Young-diagram inequalities for the SU(4) J₁–J₃ chain

For each n ∈ ℤ, the site aₙ has four states (colours), P swaps two sites, and

H = Σₙ [4 P(aₙ, aₙ₊₁) + P(aₙ, aₙ₊₃)].

Bound the ground-state energy per site, e, in exact rationals.

Bounds and percentage ranges are rounded outwards (lower ends down, upper ends up). The gap and percentages come from the printed bounds.

Averaged over n, let x = ⟨P(aₙ, aₙ₊₁)⟩ and y = ⟨P(aₙ, aₙ₊₃)⟩, so that e = 4x + y. A block here is two groups of sites, with one coupling inside each and one between them. The sum P(A) of all swaps in a group equals Σ(column − row) over the boxes of its Young diagram, which has at most four rows and is written by row lengths. The swaps across are P(A; B) = P(A ∪ B) − P(A) − P(B), and α⊗β → γ gives the diagrams of A, B and A ∪ B. A block's lowest level is a linear inequality on the means, and a linear program combines these.

Single bonds give x ≥ −1 and y ≥ −1, so e ≥ −4 − 1 = −5. Such blocks of three or four gain nothing in x and y alone.

Blocks of five sites:
- P(a₁, a₃, a₅; a₂, a₄) is least for [21]⊗[11] → [2111], at −5 − 0 + 1 = −4, so 2x + y ≥ −2 (the last optimum had −3).
Then e = 2x + (2x + y) ≥ −2 − 2 = −4. An optimal point is x = −1, y = 0. Such blocks of six gain nothing in x and y alone.

Bring in the uncoupled p = ⟨P(aₙ, aₙ₊₂)⟩, which must cancel in the end:
- P(a₁, a₂, a₅, a₆; a₃, a₄) is least for [211]⊗[2] → [2211], at −5 + 2 − 1 = −4, tied with [22]⊗[11] → [2211], [22]⊗[2] → [222] and [31]⊗[11] → [3111], so x + y + 2p ≥ −2.
- 2P(a₁, a₃, a₅; a₂, a₄) − P(a₂, a₄) is least for [111]⊗[2] → [2111], at 2(−5 + 3 − 1) − 1 = −7, tied with [21]⊗[11] → [2111] and [21]⊗[2] → [221], so 8x + 4y − p ≥ −7.
- 2P(a₁, a₃; a₂) − P(a₁, a₃) is least for [11]⊗[1] → [111], at 2(−3 + 1) − (−1) = −3, tied with [2]⊗[1] → [21], so 4x − p ≥ −3.
Then e = (3/8)(x + y + 2p) + (5/32)(8x + 4y − p) + (19/32)(4x − p) ≥ −3/4 − 35/32 − 57/32 = −29/8 = −3.625. An optimal point is x = −7/8, y = −1/8, p = −1/2.

All two-group blocks of up to six among seven consecutive sites, with 6 unknowns, stay at −29/8. The uncoupled p was picked with hindsight, by trying subsets of the means in this program's certificate.

From above, take products of antisymmetrized blocks. A swap is −1 inside one, and between blocks its mean is the chance of equal colours. Periods of 1, 2, 3 and 4 sites were searched.
- Single sites, repeated every two sites: give colour 1 to a₁ and colour 2 to a₂. Then x = 0 and y = 0, so e ≤ 0.
- Pairs, repeated every four sites: antisymmetrize a₁a₂ in colours {1, 2} and a₃a₄ in colours {3, 4}. Then x = (−2×1 + 2×0)/4 = −1/2 and y = (2×0 + 2×1/2)/4 = 1/4, so e ≤ −7/4 = −1.75.
- Up to four sites, repeated every four sites: antisymmetrize a₁a₂a₃a₄ in a singlet. Then x = (−3×1 + 1/4)/4 = −11/16 and y = (−1 + 3×1/4)/4 = −1/16, so e ≤ −45/16 = −2.8125.

Numerically, weighted clusters of 8 sites certify e ≥ −3.411 (7 s), and a matrix-product state of bond dimension 32 certifies e ≤ −3.140 (5 s). The gap between the rational bounds −29/8 and −45/16 is 0.813, about 19% of the best upper bound's depth below the infinite-temperature energy of 1.25. By the numerical bounds, the rational lower bound's own error is 26 to 60% of that gap.

The matrix-product state has x = −0.807, y = 0.088 and p = −0.335 (uncertified).

With coupling J on the y bonds, e = 4x + Jy. Leaving out the uncoupled pairs, the inequalities above give:

J | optimal x, y | e ≥
0 to 2 | −1, 0 | −4
2 to 16 | −1/2, −1 | −2 − J